Building Bazley's bound for ¹A₁, ³A₁ and ³E in HeH₅⁵⁺ (regular octahedron, R = 1 bohr)

Two electrons move in the continuum around fixed nuclei: He and H(1) are the poles of a regular octahedron with every edge R, and H(2), H(3), H(4) and H(5) go round its equator, where R = 1. In atomic units Ĥ = h₁ + h₂ + 1/r₁₂, with h = −∇²/2 − 2/r_He − 1/r_H(1) − 1/r_H(2) − 1/r_H(3) − 1/r_H(4) − 1/r_H(5). Energies omit the nuclear repulsion, 8·1/1 + 4·2/1 + 2·1/1.4142 + 2/1.4142 ≈ 18.828. The point group is C4v, with He at (0, 0, 0.61), H(1) at (0, 0, −0.81) and H(2) at (0.71, 0, −0.10) and the others placed by symmetry. In each of the sectors ¹A₁ (totally symmetric), ³A₁ and ³E (transforming like x), the levels are E₀ ≤ E₁ ≤ …, with each multiplet counted once. Which configurations carry the lower bound on E₀?

Bounds are rounded outwards (lower ones down, upper ones up). Gaps and percentages come from the printed numbers.

The states of h below −1.22 are counted by the eigenvalues above 1 of its Birman–Schwinger kernel. Expanding that in 1710 Sturmians, with a bound on the rest, shows that eigenvalue number 30 is at most 0.933, so there are only 29: 9×a₁ + 7×e + 3×b₁ + 3×b₂. Gaussian orbitals |i⟩ approximate those, and 2×a₁ + b₁ + e + b₂ more, marked °, allow for correlation. Bounds on their residuals prove h ≥ Σ eᵢ|i⟩⟨i| − 1.22(1 − P), where P projects on all 35. These are the main ones used below, with their radius about the centre of charge, their mean inverse distance from each kind of centre (which shows where they sit) and their e:

orbital | √⟨r²⟩ | ⟨1/r_He⟩ | ⟨1/r_H(1)⟩ | ⟨1/r_H(2)⟩ | e
1a₁ | 0.773 | 1.77 | 1.02 | 1.21 | −7.191
2a₁ | 1.04 | 1.49 | 1.33 | 0.97 | −4.977
1e | 1.12 | 0.95 | 0.86 | 1.09 | −4.499
3a₁ | 1.77 | 0.79 | 0.63 | 0.68 | −3.121
4a₁ | 1.5 | 0.89 | 1.06 | 0.78 | −2.922
1b₁ | 1.6 | 0.69 | 0.66 | 0.83 | −2.725
2e | 1.7 | 0.72 | 0.69 | 0.67 | −2.582
5a₁ | 2.3 | 0.65 | 0.61 | 0.52 | −2.306
3e | 2.4 | 0.52 | 0.49 | 0.55 | −2.190
6a₁ | 3.2 | 0.45 | 0.39 | 0.41 | −1.714
10a₁° | 2.2 | 1.05 | 0.74 | 0.82 | −0.809

Without repulsion a configuration has its bare energy, the sum of its e. A state with an electron outside P is only known to lie above −7.191 − 1.22 = −8.411, a ceiling on every bound from these orbitals. Bazley's projection restores part of the repulsion: by Cauchy–Schwarz, 1/r₁₂ is at least the operator that is (Q r₁₂ Q)⁻¹ on a set Q of configurations and 0 elsewhere, so that replacement lowers every level. A bound is set either by an eigenvalue of the matrix inside Q or by something left outside. Q starts from the lowest configuration. Each later step adds the lowest one outside if that holds the bound down, and otherwise the one that gains most at that step. The first few give a certificate: with their bare energies D on a diagonal and a rounded matrix M ≥ Q r₁₂ Q, completing squares in D + M⁻¹ − x leaves as many negative ones as there are eigenvalues below x. That is done with the exact M⁻¹ and shown rounded, without terms under 0.0005, and rounding M and x can leave it a little below the table's row for the same configurations. The conclusions use each table's last row, and not these short certificates.

¹A₁ has 11·12/2 (a₁⊗a₁) + 8·9/2 (e⊗e) + 4·5/2 (b₁⊗b₁) + 4·5/2 (b₂⊗b₂) = 122 configurations. From above, 128 correlated Gaussians give −13.1462, which leaves 1.2358 to recover from bare (1a₁)².

added to Q | its bare energy | bound set by | E₀ ≥ | recovered
(1a₁)² | −7.191 − 7.191 = −14.382 | Q's matrix | −13.362 | 82.5%
1a₁ 3a₁ | −7.191 − 3.121 = −10.312 | Q's matrix | −13.329 | 85.2%
(1e)² | −4.499 − 4.499 = −8.998 | Q's matrix | −13.308 | 86.9%
(2a₁)² | −4.977 − 4.977 = −9.954 | Q's matrix | −13.287 | 88.6%
1a₁ 10a₁° | −7.191 − 0.809 = −8.000 | Q's matrix | −13.277 | 89.4%
1a₁ 6a₁ | −7.191 − 1.714 = −8.905 | Q's matrix | −13.262 | 90.6%
1e 3e | −4.499 − 2.190 = −6.689 | Q's matrix | −13.257 | 91.0%
all 122 |  | Q's matrix | −13.221 | 93.9%

For the first three, with x = −13.31:

rows of M | rows of M⁻¹, to four decimals | diagonal of D + M⁻¹ − x
0.981  −0.254  0.196 | 1.0819  0.1425  −0.1285 | 0.0099
−0.254  1.745  −0.204 | 0.1425  0.6016  0.0666 | 3.5996
0.196  −0.204  1.424 | −0.1285  0.0666  0.7295 | 5.0415

The quadratic form is about 5.041(v₃ − 0.025v₁ + 0.013v₂)² + 3.599(v₂ + 0.040v₁)² + 0.0009v₁². Outside Q nothing is below 1a₁ 2a₁ at −12.168, so E₀ ≥ −13.31, against the table's −13.308.

³A₁ has 11·10/2 (a₁⊗a₁) + 8·7/2 (e⊗e) + 4·3/2 (b₁⊗b₁) + 4·3/2 (b₂⊗b₂) = 95 configurations. From above, 128 correlated Gaussians give −11.3602, which leaves 0.8078 to recover from bare 1a₁ 2a₁.

added to Q | its bare energy | bound set by | E₀ ≥ | recovered
1a₁ 2a₁ | −7.191 − 4.977 = −12.168 | Q's matrix | −11.444 | 89.6%
2a₁ 3a₁ | −4.977 − 3.121 = −8.098 | Q's matrix | −11.430 | 91.4%
1a₁ 5a₁ | −7.191 − 2.306 = −9.497 | Q's matrix | −11.423 | 92.2%
2a₁ 4a₁ | −4.977 − 2.922 = −7.899 | Q's matrix | −11.417 | 93.0%
2a₁ 10a₁° | −4.977 − 0.809 = −5.786 | Q's matrix | −11.412 | 93.6%
2a₁ 6a₁ | −4.977 − 1.714 = −6.691 | Q's matrix | −11.406 | 94.3%
1e 2e | −4.499 − 2.582 = −7.081 | Q's matrix | −11.402 | 94.8%
all 95 |  | Q's matrix | −11.385 | 96.9%

For the first three, with x = −11.424:

rows of M | rows of M⁻¹, to four decimals | diagonal of D + M⁻¹ − x
1.382  −0.245  −0.211 | 0.7487  0.0873  0.0629 | 0.0047
−0.245  1.974  0.175 | 0.0873  0.5203  −0.0320 | 3.8463
−0.211  0.175  2.270 | 0.0629  −0.0320  0.4488 | 2.3758

The quadratic form is about 3.846(v₂ + 0.023v₁ − 0.008v₃)² + 2.376(v₃ + 0.027v₁)² + 0.0010v₁². Outside Q nothing is below 1a₁ 3a₁ at −10.312, so E₀ ≥ −11.424, against the table's −11.423.

³E has 11·8 (a₁⊗e) + 8·4 (e⊗b₁) + 8·4 (e⊗b₂) = 152 configurations. From above, 128 correlated Gaussians give −10.8920, which leaves 0.7980 to recover from bare 1a₁ 1e.

added to Q | its bare energy | bound set by | E₀ ≥ | recovered
1a₁ 1e | −7.191 − 4.499 = −11.690 | Q's matrix | −10.977 | 89.3%
1e 3a₁ | −4.499 − 3.121 = −7.620 | Q's matrix | −10.963 | 91.1%
1a₁ 3e | −7.191 − 2.190 = −9.381 | Q's matrix | −10.953 | 92.4%
1e 10a₁° | −4.499 − 0.809 = −5.308 | Q's matrix | −10.950 | 92.7%
1e 6a₁ | −4.499 − 1.714 = −6.213 | Q's matrix | −10.944 | 93.5%
2a₁ 2e | −4.977 − 2.582 = −7.559 | Q's matrix | −10.941 | 93.9%
1e 1b₁ | −4.499 − 2.725 = −7.224 | Q's matrix | −10.938 | 94.2%
all 152 |  | Q's matrix | −10.919 | 96.6%

For the first three, with x = −10.954:

rows of M | rows of M⁻¹, to four decimals | diagonal of D + M⁻¹ − x
1.403  −0.251  −0.250 | 0.7411  0.0862  0.0727 | 0.0051
−0.251  2.044  0.135 | 0.0862  0.5011  −0.0193 | 3.8351
−0.250  0.135  2.390 | 0.0727  −0.0193  0.4271 | 2.0001

The quadratic form is about 3.835(v₂ + 0.022v₁ − 0.005v₃)² + 2.000(v₃ + 0.037v₁)² + 0.0005v₁². Outside Q nothing is below 1a₁ 2e at −9.773, so E₀ ≥ −10.954, against the table's −10.953.

Taking out of the full Q every configuration with an orbital of one symmetry lowers the bounds by:

orbitals | ¹A₁ | ³A₁ | ³E
a₁ | 1.161 (to bare (1a₁)²) | 0.783 (to bare 1a₁ 2a₁) | 0.771 (to bare 1a₁ 1e)
e | 0.036 | 0.010 | 0.771 (to bare 1a₁ 1e)
b₁ | 0.002 | under 0.001 | 0.006
b₂ | 0.001 | under 0.001 | 0.005

The full bounds took 53 s. In the vector that attains each (uncertified), the slack comes from the projected repulsion and from replacing h by e. Those two parts reach from the unrounded bound up to that vector's own true energy, and so need not add up to the gap to the Gaussians' upper bound. That gap is also given relative to the ionization energy (the ion's ground energy, from a separate trial function, less this level's upper bound: −7.190 + 13.146 = 5.956 for ¹A₁, −7.190 + 11.360 = 4.170 for ³A₁, −7.190 + 10.892 = 3.702 for ³E).

sector | leading weights | true − projected repulsion | ⟨h₁ + h₂⟩ − bare | gap
¹A₁ | (1a₁)² 0.990, 1a₁ 3a₁ 0.0032, 1a₁ 2a₁ 0.0025 | 1.2056 − 1.1204 = 0.0852 | 0.0033 | 0.0748 (1.3%)
³A₁ | 1a₁ 2a₁ 0.996, 1a₁ 5a₁ 0.0010, 2a₁ 3a₁ 0.00083 | 0.7961 − 0.7702 = 0.0259 | 0.0021 | 0.0248 (0.59%)
³E | 1a₁ 1e 0.996, 1a₁ 3e 0.0019, 1e 3a₁ 0.00077 | 0.7866 − 0.7582 = 0.0284 | 0.0023 | 0.0270 (0.73%)